# Second-order perturbation theory made rigorous with dressed annihilators: one O–H σ bond and two lone pairs of silanol with its H3–O–Si–H4 dihedral at 150°

Silanol (H₄OSi, SMILES O[SiH3]), turned about its O–Si bond so that the dihedral H3–O–Si–H4 is 150° (from 60°). Bond lengths in Å: O–H3 0.95. We keep 6 electrons in 4 delocalized RHF/6-31G* orbitals, named by their main parts, and freeze the other 20. Filled in the mean field: 1 = σ(O–H3) + sp(O), 2 = σ(O–H3) − sp(O), 3 = p(O). Empty: 4 = σ*(O–H3).

H = Σ h_pq E_pq + ½ Σ (pq|rs) (E_pq E_rs − δ_qr E_ps), where E_pq = a†_p↑ a_q↑ + a†_p↓ a_q↓. It is defined by these rounded integrals, in units of 5 millihartree, with h_pq = h_qp and (pq|rs) = (qp|rs) = (rs|pq). Any others are zero.
h11 = −865, h22 = −755, h33 = −743, h44 = −552, h12 = 17, h14 = −129, h23 = −1, h24 = −44, h34 = 1
(11|11) = 169, (11|22) = 131, (11|33) = 130, (11|44) = 140, (22|22) = 146, (22|33) = 129, (22|44) = 111, (33|33) = 145, (33|44) = 108, (44|44) = 138
(12|12) = 19, (13|13) = 15, (14|14) = 30, (23|23) = 8, (24|24) = 12, (34|34) = 5
(11|12) = 2, (11|14) = 26, (22|12) = −12, (22|14) = 24, (22|24) = 13, (33|12) = −6, (33|14) = 29, (33|24) = 12, (44|12) = 11, (44|14) = 6, (44|24) = −5
(12|14) = −8, (12|24) = −2, (13|23) = −4, (13|34) = 6, (14|24) = 12

Proved bounds are rounded outwards, and the gaps between them come from the printed numbers. Means, estimates and other approximate numbers below are rounded one at a time, so a list of them can miss its exact total in the last digit, and one that shows as zero may just be small.

The aim is to bound the lowest energy E of 6 electrons from below. The plan, which follows Hastings, is to square operators that annihilate the ground state to first order in the repulsion. Write E12 for E_pq with p = 1 and q = 2, n1 = E11, T12 = E12 + E21, a1 = a_1↑ and |A|² = A†A.

## Normal order about the mean field

The mean-field determinant Φ = |2220⟩ has the energy −2790, which is worked out below. Let i and j run over its filled orbitals and a and b over its empty ones, and count holes and excited electrons by x1 = 2 − n1, x2 = 2 − n2, x3 = 2 − n3 and x4 = n4. Then
H = −2790 + F + V + V† + W,
where V = ½ Σ (ia|jb) E_ai E_bj excites two electrons:
V = 15 E41² + 12 E41E42 + 6 E42² + 2.5 E43²
W is the rest of the repulsion, written with operators X_pq (p ≤ q) that give zero on Φ: the de-excitations E_ia, the T_ij and T_ab, and δn_p, which is n_p less its value in Φ. It is Σ (pq|rs) X_pq† X_rs, with a factor ½ on each term in which neither X is a de-excitation. That leaves a one-electron operator F. It is the Fock operator, measured from Φ,
208 x1 + 116 x2 + 103 x3 + 119 x4 − T12 − T14 − T23 + T24 + T34
less the self-repulsion that W gives to a single hole or excited electron, which is ½ Σ_k (ik|kj) or ½ Σ_c (ac|cb), summed over the orbitals on its own side:
F = 106.5 x1 + 29.5 x2 + 19 x3 + 50 x4 − 8 T12 − T14 − T23 + T24 + T34

## A trial state

H is small enough to diagonalize numerically, so we use the ground state and its energy to choose a short trial state, allowing up to seven configurations and 26 determinants in all. For an upper bound, mix these configurations, where |↑↓22⟩ means a†_1↑ a†_2↓ a†_3↑ a†_3↓ a†_4↑ a†_4↓ acting on the vacuum, and so on:
φ1 = |2220⟩
φ2 = |0222⟩
φ3 = |↑↓22⟩ − |↓↑22⟩
φ4 = |2022⟩
φ5 = |2202⟩
The determinant |2220⟩ has the energy −2·865 − 2·755 − 2·743 + 169 + 146 + 145 + 4·131 + 4·130 + 4·129 − 2·19 − 2·15 − 2·8 = −2790. By the Slater–Condon rules, the lower triangle of ⟨φi|H + 2790|φj⟩ is
φ1: 0
φ2: 30, 461
φ3: −24, 14, 780
φ4: 12, 19, 42, 334
φ5: 5, 15, 8, 8, 305
Take ψ = 200 φ1 − 13 φ2 + 7 φ3 − 7 φ4 − 3 φ5. Then ⟨ψ|H + 2790|ψ⟩ = −129596 and ⟨ψ|ψ⟩ = 40325, so E ≤ −2790 − 129596/40325 ≤ −2793.21.

For comparison, second-order perturbation theory lowers the energy by Σ (ia|jb)(2 (ia|jb) − (ib|ja))/(ε_a + ε_b − ε_i − ε_j). With the diagonal of the Fock matrix as ε, and one term for each set of orbitals, that is 900/654 + 288/562 + 144/470 + 25/444 ≈ 2.25. It is an estimate, and not a bound in either direction.

## Dropping the rest of the repulsion

W gives zero on Φ, so dropping it costs nothing at first order. But it has to be nonnegative, and the factor ½, or the rounding of the integrals, can spoil that. Add a little of some |X|², and pay for that out of F, using |E_ia|² ≤ x_i + x_a, δn_p² ≤ 2 x_p, and T_pq² ≤ 2 x_p + 2 x_q for two filled or two empty orbitals. Where W has some to spare, it can give to F instead, because an integer q has q² ≥ ±q. We tune these amounts numerically for the best bound, together with the weights of the squares in the next section.

Since the δn add up to zero, δn4 can be eliminated, and an exact Cholesky factorization of the coefficients then shows that
W + 2.8 δn1² + 0.1 δn2² + 3.7|E24|² + 0.6|E34|² − 0.5 δn4² ≥ 0.
The terms after W are at most 5.6 x1 + 3.9 x2 + 0.6 x3 + 3.8 x4, which comes out of F.

## Dressing the annihilators

To first order the ground state is (1 − ½ Σ t_iajb E_ai E_bj) Φ, for some amplitudes t. To that order it is annihilated by a_a + θ_a and by a_i† + θ_i, where
θ_a = Σ t_iajb a_i E_bj (summed over i, j, b) and θ_i = −Σ t_iajb a_a† E_bj (summed over a, j, b).
Square each of these with a weight w_p, and add its partner w_p |θ_p†|², and the same for spin down. The squares contain w_p x_p, which comes out of F. Their cross terms add up to exactly V + V† if
t_iajb = (ia|jb)/(w_i + w_a + w_j + w_b).
What remains is the anticommutator w_p (θ†θ + θθ†), in which the partner has cancelled the terms with six fermion operators. To bound it, expand θ = Σ c_m m, where each m is a different product of three operators that create holes or excited electrons. Each m†m + mm† is at most 1. If m and m′ have no factor in common, m† anticommutes with m′. If they share one or two factors, their cross terms are at most ½ |c c′| or |c c′| times the number of holes and excited electrons in the spin orbitals that they don't share.

The constants add up to the second-order formula with w_a in place of ε_a and −w_i in place of ε_i, so the weights should be as large as F allows. Its coefficients of x, after paying for W, are (100.9, 25.6, 18.4, 46.2). There are as many holes as excited electrons, so a chemical potential can move any amount from one side to the other. Only the sums w_i + w_a matter, and the tightest limit is about w3 + w4 ≤ 64.6. It can be worth exceeding a limit, but then the leftover one-electron operator goes negative, and that is paid for below. To avoid that, some must also be kept back for the cross terms, and a term b T_pq between two filled or two empty orbitals needs the amounts kept back from them to have a product of about b² or more. We alternate between tuning and adjusting what is kept back for the cross terms, and stop after three adjustments. Tuning the weights numerically, together with the changes to W, gives
w1 = 105, w2 = 29, w3 = 24, w4 = 24
The second-order formula then gives 900/258 + 288/182 + 144/106 + 25/96 ≈ 6.69.
With Σ for the sum over the two spins, and rounding up,
θ1 = −(30/258) a4†E41 − (12/182) a4†E42
105 Σ (θ1†θ1 + θ1θ1†) ≤ 3.76 + 0.81 x1 + 0.81 x2
θ2 = −(12/182) a4†E41 − (12/106) a4†E42
29 Σ (θ2†θ2 + θ2θ2†) ≤ 1 + 0.22 x1 + 0.22 x2
θ3 = −(5/96) a4†E43
24 Σ (θ3†θ3 + θ3θ3†) ≤ 0.14
θ4 = (30/258) a1E41 + (12/182) a1E42 + (12/182) a2E41 + (12/106) a2E42 + (5/96) a3E43
24 Σ (θ4†θ4 + θ4θ4†) ≤ 1.82 + 1.38 x1 + 1.38 x2 + 0.46 x3

Subtracting all this leaves the one-electron operator
−6.51 x1 − 5.81 x2 − 6.06 x3 + 22.2 x4 − 8 T12 − T14 − T23 + T24 + T34
It is zero in Φ. Filling the lowest eigenvectors of its matrix, with their eigenvalues bounded in exact arithmetic, shows that it is never below −0.58. Hence
E ≥ −2790 − 3.76 − 1 − 0.14 − 1.82 − 0.58 = −2797.3

The lower bound is at most 4.09 below the upper bound. Evaluating each nonnegative part in ψ shows where that slack lies.

| part | slack |
| --- | --- |
| the squares of the dressed operators | 1.79 |
| their partners | 0.05 |
| the bounds on the anticommutators | 0.07 |
| the dropped W, and the bounds on the terms added to it | 1.22 |
| the leftover one-electron operator | 0.95 |
| rounding of the total and of the rows above | 0.01 |

We also tried keeping parts of |E14|² and |E24|² back from W and dressing them too, but tuning showed that little or nothing is worth keeping, so we stay with the simpler proof. For such a try we roughly estimate each de-excitation's gain, and take up to four, in the order of their orbitals, from those whose estimates are over 8% of the largest.

## Result

So −2797.30 ≤ E ≤ −2793.21 is proved for this Hamiltonian. The window is 4.09 wide (about 20 millihartree), against the 3.21 by which the upper bound lies below the mean-field determinant. Diagonalizing in floating point gives E ≈ −2793.27, which isn't part of the proof.

# The same method for one C–C π bond and one C–S σ bond of thiirene

Thiirene (C₂H₂S, SMILES C1=CS1, with its heavy atoms numbered from the left). Bond lengths in Å: C1–C2 1.28; C2–S 1.84. We keep 4 electrons in 4 localized RHF/6-31G orbitals, and freeze the other 26. Filled in the mean field: 1 = σ(C2–S), 2 = π(C1–C2). Empty: 3 = π*(C1–C2), 4 = σ*(C2–S).

H = Σ h_pq E_pq + ½ Σ (pq|rs) (E_pq E_rs − δ_qr E_ps), where E_pq = a†_p↑ a_q↑ + a†_p↓ a_q↓. It is defined by these rounded integrals, in units of 10 millihartree, with h_pq = h_qp and (pq|rs) = (qp|rs) = (rs|pq). Any others are zero.
h11 = −183, h22 = −162, h33 = −132, h44 = −129, h14 = −18, h23 = 11
(11|11) = 51, (11|22) = 36, (11|33) = 37, (11|44) = 48, (22|22) = 47, (22|33) = 48, (22|44) = 37, (33|33) = 51, (33|44) = 38, (44|44) = 49
(12|12) = 1, (13|13) = 1, (14|14) = 13, (23|23) = 15, (24|24) = 1, (34|34) = 1
(11|14) = 3, (11|23) = −6, (22|14) = 8, (33|14) = 9, (44|14) = 6, (44|23) = −8
(12|13) = −1, (12|24) = 1, (12|34) = −1, (13|24) = −1, (13|34) = 1, (14|23) = −6, (24|34) = −1

The aim is to bound the lowest energy E of 4 electrons from below.

## Normal order about the mean field

The mean-field determinant Φ = |2200⟩ has the energy −450, which is worked out below. Let i and j run over its filled orbitals and a and b over its empty ones, and count holes and excited electrons by x1 = 2 − n1, x2 = 2 − n2, x3 = n3 and x4 = n4. Then
H = −450 + F + V + V† + W,
where V = ½ Σ (ia|jb) E_ai E_bj excites two electrons:
V = 0.5 E31² − E31E42 + 6.5 E41² − 6 E41E32 + 7.5 E32² + 0.5 E42²
W is the rest of the repulsion, written with operators X_pq (p ≤ q) that give zero on Φ: the de-excitations E_ia, the T_ij and T_ab, and δn_p, which is n_p less its value in Φ. That leaves a one-electron operator F. It is the Fock operator, measured from Φ,
61 x1 + 44 x2 + 22 x3 + 27 x4
less the self-repulsion that W gives to a single hole or excited electron, which is ½ Σ_k (ik|kj) or ½ Σ_c (ac|cb), summed over the orbitals on its own side:
F = 35 x1 + 20 x2 − 4 x3 + 2 x4

## A trial state

H is small enough to diagonalize numerically, so we use the ground state and its energy to choose a short trial state, allowing up to seven configurations and 26 determinants in all. For an upper bound, mix these configurations, where |2200⟩ means a†_1↑ a†_1↓ a†_2↑ a†_2↓ acting on the vacuum, and so on:
φ1 = |2200⟩
φ2 = |2020⟩
φ3 = |0202⟩
φ4 = |↑↑↓↓⟩ − 2|↑↓↑↓⟩ + |↑↓↓↑⟩ + |↓↑↑↓⟩ − 2|↓↑↓↑⟩ + |↓↓↑↑⟩
φ5 = |0022⟩
The determinant |2200⟩ has the energy −2·183 − 2·162 + 51 + 47 + 4·36 − 2·1 = −450. By the Slater–Condon rules, the lower triangle of ⟨φi|H + 450|φj⟩ is
φ1: 0
φ2: 15, 68
φ3: 13, 0, 110
φ4: −36, −30, −30, 1212
φ5: 0, 13, 15, −36, 178
Take ψ = 100 φ1 − 20 φ2 − 11 φ3 + 2 φ4 + 3 φ5. Then ⟨ψ|H + 450|ψ⟩ = −55302 and ⟨ψ|ψ⟩ = 10578, so E ≤ −450 − 55302/10578 ≤ −455.22.

For comparison, second-order perturbation theory lowers the energy by Σ (ia|jb)(2 (ia|jb) − (ib|ja))/(ε_a + ε_b − ε_i − ε_j). With the diagonal of the Fock matrix as ε, and one term for each set of orbitals, that is 1/166 + 124/154 + 169/176 + 225/132 + 1/142 ≈ 3.48.

## Dropping the rest of the repulsion

W gives zero on Φ, so dropping it costs nothing at first order. But it has to be nonnegative, and the factor ½, or the rounding of the integrals, can spoil that. Here T12² has the coefficient 0.5, |E13|² has 1 and each of their cross terms −1, whose square is more than the product. Add a little of some |X|², and pay for that out of F, using |E_ia|² ≤ x_i + x_a, δn_p² ≤ 2 x_p, and T_pq² ≤ 2 x_p + 2 x_q for two filled or two empty orbitals. Where W has some to spare, it can give to F instead, because an integer q has q² ≥ ±q.

Since the δn add up to zero, δn4 can be eliminated, and an exact Cholesky factorization of the coefficients then shows that
W + 0.5 T12² + 0.9|E13|² + 0.9|E24|² + 0.5 T34² − 0.2 δn2² − 0.5 δn3² − 0.6 δn4² ≥ 0.
The terms after W are at most 1.9 x1 + 1.7 x2 + 1.4 x3 + 1.3 x4, which comes out of F.

## Dressing the annihilators

The constants add up to the second-order formula with w_a in place of ε_a and −w_i in place of ε_i, so the weights should be as large as F allows. Its coefficients of x, after paying for W, are (33.1, 18.3, −5.4, 0.7). Only the sums w_i + w_a matter, and the tightest limit is about w2 + w3 ≤ 12.9. It can be worth exceeding a limit, but then the leftover one-electron operator goes negative, and that is paid for below. Tuning the weights numerically, together with the changes to W, gives
w1 = 17, w2 = 3.8, w3 = 3.8, w4 = 10
The second-order formula then gives 1/41.6 + 124/34.6 + 169/54 + 225/15.2 + 1/27.6 ≈ 21.58.
That is about 4.1 times what the trial state gains, and the largest amplitude is about 0.99. These weights are too small for this construction to do well alone.

## Dressing the de-excitations too

The squares would vanish on the ground state, to first order, if their amplitudes were right. But moving the pair from 2 to 3 has t ≈ 0.99, against 0.20 in ψ, because its denominator is too small. The dropped W contains (ia|ia) |E_ia|², which repels the state in which both electrons have moved from i to a. So keep a part k |E_ia|² back from W, and dress it as well. Between the occupations (2, 0) and (0, 2) of i and a, |E_ia|² + t (E_ai² + E_ia²) + 2t² is at least the square 2 (t, 1)ᵀ(t, 1), and elsewhere it is nonnegative. That adds 2k to the denominator D = 2 w_i + 2 w_a of this one amplitude. If all of K = (ia|ia) could be kept, the gain would be K²/D − K²/(D + 2K).

| i → a | K | D | estimated gain |
| --- | --- | --- | --- |
| 1 → 3 | 1 | 41.6 | 0.00 |
| 1 → 4 | 13 | 54 | 1.02 |
| 2 → 3 | 15 | 15.2 | 9.82 |
| 2 → 4 | 1 | 27.6 | 0.00 |

But the more is kept, the more it costs to keep the rest of W nonnegative. In this step we consider only the de-excitations whose estimated gains are over 8% of the largest, and at most the first four of those. Try it for 1 → 4 and 2 → 3. Tuning everything again keeps little or nothing for 1 → 4, so leave that one out and tune once more. That gives k = 4.4 for 2 → 3.

Since the δn add up to zero, δn4 can be eliminated, and an exact Cholesky factorization of the coefficients then shows that
W − 4.4|E23|² + 0.4 δn4² + 0.5 T12² + 0.9|E13|² + 0.9|E24|² + 0.5 T34² − 1.3 δn1² − 0.7 δn2² ≥ 0.
Apart from those kept back, the terms after W are at most 0.6 x1 + 1.2 x2 + 1.9 x3 + 2.7 x4, which comes out of F.

The weights from the same tuning are
w1 = 19, w2 = 3.3, w3 = 3.3, w4 = 9
for which the second-order formula gives 1/44.6 + 124/34.6 + 169/56 + 225/22 + 1/24.6 ≈ 16.89.
With Σ for the sum over the two spins, and rounding up,
θ1 = −(1/44.6) a3†E31 + (1/34.6) a3†E42 − (13/56) a4†E41 + (6/34.6) a4†E32
19 Σ (θ1†θ1 + θ1θ1†) ≤ 4.04 + 0.84 x1 + 1.4 x2 + 1.51 x3 + 1.12 x4
θ2 = (6/34.6) a3†E41 − (15/22) a3†E32 + (1/34.6) a4†E31 − (1/24.6) a4†E42
3.3 Σ (θ2†θ2 + θ2θ2†) ≤ 3.43 + 0.51 x1 + 0.42 x2 + 0.54 x3 + 0.61 x4
θ3 = (1/44.6) a1E31 − (1/34.6) a1E42 − (6/34.6) a2E41 + (15/22) a2E32
3.3 Σ (θ3†θ3 + θ3θ3†) ≤ 3.42 + 0.56 x1 + 0.49 x2 + 0.41 x3 + 0.5 x4
θ4 = (13/56) a1E41 − (6/34.6) a1E32 − (1/34.6) a2E31 + (1/24.6) a2E42
9 Σ (θ4†θ4 + θ4θ4†) ≤ 1.94 + 0.6 x1 + 0.79 x2 + 0.69 x3 + 0.43 x4
4.4 (|E23|² + (15/22)(E32² + E23²)) ≥ −4.1

Subtracting all this leaves the one-electron operator
12.89 x1 + 12.4 x2 − 12.35 x3 − 12.36 x4
It is zero in Φ. Filling the lowest eigenvectors of its matrix, with their eigenvalues bounded in exact arithmetic, shows that it is never below 0. Hence
E ≥ −450 − 4.04 − 3.43 − 3.42 − 1.94 − 4.1 = −466.93

The lower bound is at most 11.71 below the upper bound.

| part | slack |
| --- | --- |
| the squares of the dressed operators | 6.01 |
| their partners | 0.35 |
| the bounds on the anticommutators | 0.78 |
| the dressed E23 | 2.16 |
| the dropped W, and the bounds on the terms added to it | 2.38 |
| the leftover one-electron operator | 0.02 |
| rounding of the total and of the rows above | 0.01 |

## Result

So −466.93 ≤ E ≤ −455.22 is proved for this Hamiltonian. The window is 11.71 wide (about 117 millihartree), against the 5.22 by which the upper bound lies below the mean-field determinant. Diagonalizing in floating point gives E ≈ −455.26, which isn't part of the proof.